Bounds on the lowest ²A₁ and ⁴E levels of LiH₄⁴⁺ (trigonal bipyramid, R = 1 bohr)

Three electrons move in the continuum around fixed nuclei: Li and H(1) are the poles of a trigonal bipyramid with every edge R, and H(2), H(3) and H(4) go round its equator, where R = 1. In atomic units Ĥ = h₁ + h₂ + h₃ + 1/r₁₂ + 1/r₁₃ + 1/r₂₃, with h = −∇²/2 − 3/r_Li − 1/r_H(1) − 1/r_H(2) − 1/r_H(3) − 1/r_H(4). Energies omit the nuclear repulsion, 6·1/1 + 3·3/1 + 3/1.633 ≈ 16.837. The point group is C3v, with Li at (0, 0, 0.58), H(1) at (0, 0, −1.05) and H(2) at (0.58, 0, −0.23) and the others placed by symmetry. In each of the sectors ²A₁ (totally symmetric) and ⁴E (transforming like x), the levels are E₀ ≤ E₁ ≤ …, with each multiplet counted once. Enclose E₀.

Bounds are rounded outwards (lower ones and ρ down, upper ones up). Percentage gaps come from the printed numbers.

The simplest bound unites the centres. With the hydrogen-like g_A = −∇²/2 − 7/r_A, h = (3/7)g_Li + (1/7)g_H(1) + (1/7)g_H(2) + (1/7)g_H(3) + (1/7)g_H(4), so dropping the repulsion and filling each g's shells gives at least −55.125 for doublets (1s² 2s) and −36.75 for quartets (1s 2s 2p). The states of h below −1.22 are counted by the eigenvalues above 1 of its Birman–Schwinger kernel. Expanding that in 1925 Sturmians, with a bound on the rest, shows that eigenvalue number 30 is at most 0.946, so there are only 29: 10×a₁ + 9×e + a₂. Gaussian orbitals |i⟩ approximate those, and 4×a₁ + 2×e more allow for correlation. Bounds on their residuals prove h ≥ Σ eᵢ|i⟩⟨i| − 1.22(1 − P), where P projects on all 37. These are the main ones used below, with their radius about the centre of charge, their mean inverse distance from each kind of centre (which shows where they sit) and their e:

orbital | √⟨r²⟩ | ⟨1/r_Li⟩ | ⟨1/r_H(1)⟩ | ⟨1/r_H(2)⟩ | e
1a₁ | 0.725 | 2.81 | 0.70 | 1.14 | −8.310
2a₁ | 0.956 | 1.34 | 1.27 | 1.26 | −5.586
1e | 1.13 | 0.99 | 0.75 | 1.10 | −4.360
3a₁ | 1.63 | 0.87 | 0.82 | 0.76 | −3.319
4a₁ | 1.6 | 0.93 | 1.00 | 0.77 | −3.146
2e | 1.7 | 0.77 | 0.68 | 0.72 | −2.682
3e | 1.8 | 0.63 | 0.56 | 0.68 | −2.450
4e | 2.4 | 0.53 | 0.46 | 0.56 | −2.161
1a₂ | 2.9 | 0.40 | 0.38 | 0.42 | −1.470

Without repulsion a configuration has its bare energy, the sum of its e. Bazley's projection restores part of the repulsion: by Cauchy–Schwarz, 1/r₁₂ is at least the operator that is (Q r₁₂ Q)⁻¹ on a set Q of orbital pairs and 0 elsewhere. One use of it is to split Ĥ into pairs, as half the sum of hᵢ + hⱼ + 2/rᵢⱼ. Each term is then above −12.252 (³A₁) as a triplet and −13.757 (¹A₁) as a singlet. That gives (3/4)(−12.252 − 13.757) ≥ −19.507 for doublets, which have on average 3/2 pairs of each kind, and (3/2)(−12.252) ≥ −18.378 for quartets, whose three pairs are all triplets. With the three projected repulsions kept together, a state with an electron outside P is only known to lie above the other two electrons' bound plus that electron's −1.22. That is a ceiling on the bounds, at −15.103 − 1.22 = −16.323 for doublets and −13.054 − 1.22 = −14.274 for quartets. With all pairs in Q, the sectors with the lowest bounds are:

sector | lowest configuration | bare | configurations | E₀ ≥
²A₁ | (1a₁)² 2a₁ | −8.310 − 8.310 − 5.586 = −22.206 | 3179 | −18.881
²E | (1a₁)² 1e | −8.310 − 8.310 − 4.360 = −20.980 | 5621 | −17.802
²A₂ | (1a₁)² 1a₂ | −8.310 − 8.310 − 1.470 = −18.090 | 2451 | ceiling
⁴E | 1a₁ 2a₁ 1e | −8.310 − 5.586 − 4.360 = −18.256 | 2585 | −15.866
⁴A₁ | 1a₁ 2a₁ 3a₁ | −8.310 − 5.586 − 3.319 = −17.215 | 1365 | −15.109
⁴A₂ | 1a₁ (1e)² | −8.310 − 4.360 − 4.360 = −17.030 | 1235 | −14.696

The next bare energies in ²A₁ are (1a₁)² 3a₁ at −19.939, (1a₁)² 4a₁ at −19.766 and 1a₁ (2a₁)² at −19.482. The next bare energies in ⁴E are 1a₁ 2a₁ 2e at −16.578, 1a₁ 2a₁ 3e at −16.346 and 1a₁ 2a₁ 4e at −16.057. With Q limited to pairs of the lowest orbitals (76 s in all), the ceiling and the first two levels' bounds are:

orbitals | ²A₁ ceiling | E₀ ≥ | E₁ ≥ | ⁴E ceiling | E₀ ≥ | E₁ ≥
2 | −16.482 | −19.188 | −18.582 | −14.349 | −17.490 | −15.991
4 | −16.470 | −19.173 | −18.570 | −14.349 | −16.033 | −15.812
5 | −16.453 | −19.128 | −18.380 | −14.324 | −16.005 | −15.787
8 | −16.431 | −19.082 | −17.654 | −14.316 | −15.976 | −15.547
13 | −16.422 | −19.058 | −17.224 | −14.310 | −15.942 | −14.666
18 | −16.412 | −19.038 | −17.198 | −14.304 | −15.934 | −14.606
29 | −16.407 | −19.029 | −17.189 | −14.302 | −15.921 | −14.593
33 | −16.366 | −18.964 | −17.124 | −14.289 | −15.891 | −14.566
37 | −16.323 | −18.881 | −17.069 | −14.274 | −15.866 | −14.549

For a normalized ψ of K symmetrized correlated Gaussians, λ = ⟨Ĥ⟩ is an upper bound and r = (Ĥ − λ)ψ is the residual. If λ < ρ ≤ E₁, then (Ĥ − E₀)(Ĥ − ρ) ≥ 0, which gives Temple's E₀ ≥ λ − ‖r‖²/(ρ − λ). Even with half its kinetic energy, h is certified to stay above −13.6. So with T the electrons' kinetic energy and any s > 0, Ĥ + c ≥ (T + s)/2 for c = 40.8 + s/2. Dividing the product by Ĥ + c discounts the residual's short wavelengths, and gives the weighted bound E₀ ≥ λ − μ(ρ + c)/(ρ − λ) for a certified μ ≥ 2⟨r|(T + s)⁻¹|r⟩. Both norms are rounded up far enough to cover the rounding of λ.

²A₁ has ρ = −17.069, s = 10 and c = 45.8:

K | λ | ‖r‖² | μ | Temple's bound | weighted bound | seconds
1 | −17.384 | 37.7 | 1.48 | −137.1 | −152.375 | 0.3
2 | −17.774 | 36.2 | 0.981 | −69.2 | −57.753 | 0.5
4 | −18.395 | 35.9 | 0.481 | −45.5 | −28.818 | 1.2
8 | −18.586 | 29.2 | 0.204 | −37.9 | −22.450 | 3.3
16 | −18.659 | 18.7 | 0.0906 | −30.5 | −20.297 | 9.8
32 | −18.702 | 10.5 | 0.0236 | −25.14 | −19.118 | 34
64 | −18.711 | 5.67 | 0.00638 | −22.17 | −18.823 | 120

In the last row ρ − λ = 1.642, so the weighted bound subtracts 0.00638·28.731/1.642 ≤ 0.112.

⁴E has ρ = −14.549, s = 10 and c = 45.8:

K | λ | ‖r‖² | μ | Temple's bound | weighted bound | seconds
1 | −14.925 | 29.4 | 1.04 | −93.2 | −101.364 | 0.3
2 | −15.446 | 27.9 | 0.435 | −46.6 | −30.602 | 0.5
4 | −15.630 | 19.4 | 0.211 | −33.6 | −21.730 | 1.7
8 | −15.730 | 13.8 | 0.108 | −27.5 | −18.588 | 4.3
16 | −15.781 | 10.3 | 0.0490 | −24.15 | −17.024 | 11
32 | −15.801 | 6.15 | 0.0175 | −20.72 | −16.238 | 37
64 | −15.808 | 3.58 | 0.00664 | −18.66 | −15.973 | 130

In the last row ρ − λ = 1.259, so the weighted bound subtracts 0.00664·31.251/1.259 ≤ 0.165.

Here are the lower bounds together. In brackets is each one's gap to the best upper bound, relative to the ionization energy (the ion's ground energy, from a separate trial function, less this level's upper bound: −14.991 + 18.711 = 3.720 for ²A₁) and the mean electron repulsion (2.317 for ⁴E).

method | ²A₁ | ⁴E
united centres | −55.125 (979%) | −36.75 (904%)
bare | −22.206 (94%) | −18.256 (106%)
pairs | −19.507 (21%) | −18.378 (111%)
Bazley, 37 orbitals | −18.881 (4.6%) | −15.866 (2.5%)
Temple | −22.17 (93%) | −18.66 (123%)
weighted | −18.823 (3.0%) | −15.973 (7.1%)
E₀ ∈ | [−18.823, −18.711] | [−15.866, −15.808]

⁴E − ²A₁ is in [2.845, 3.015], and the first row whose bound on ⁴E proves that order is "bare". Adding at least 16.837 for the centres puts ²A₁ above −1.986, at least 5.736 above separated ground-state Li⁺ + H + H⁺ + H⁺ + H⁺ (at most −(3 − 5/16)² − 1/2 ≤ −7.722, by a screened 1s² trial function). Adding at least 16.837 for the centres puts ⁴E above 0.971, at least 6.471 above separated ground-state Li²⁺ + H + H + H⁺ + H⁺ (−9/2 − 1/2 − 1/2 = −5.5). The lowest doublet is ²A₁, as the same methods give ²E ≥ −17.802 and at least −16.323 in every other sector. The lowest quartet is ⁴E, as the same methods give ⁴A₁ ≥ −15.109 and ⁴A₂ ≥ −14.696. The last trial functions have these means, which are not bounds (Σ runs over the electrons or their pairs, and equivalent centres are averaged):

state | kinetic energy | r₁₂ | Σ1/rᵢⱼ | Σ1/r_Li | Σ1/r_H(1) | Σ1/r_H(2)
²A₁ | 9.743 | 1.23 | 3.231 | 6.218 | 2.796 | 3.412
⁴E | 9.161 | 1.50 | 2.317 | 4.870 | 2.732 | 3.315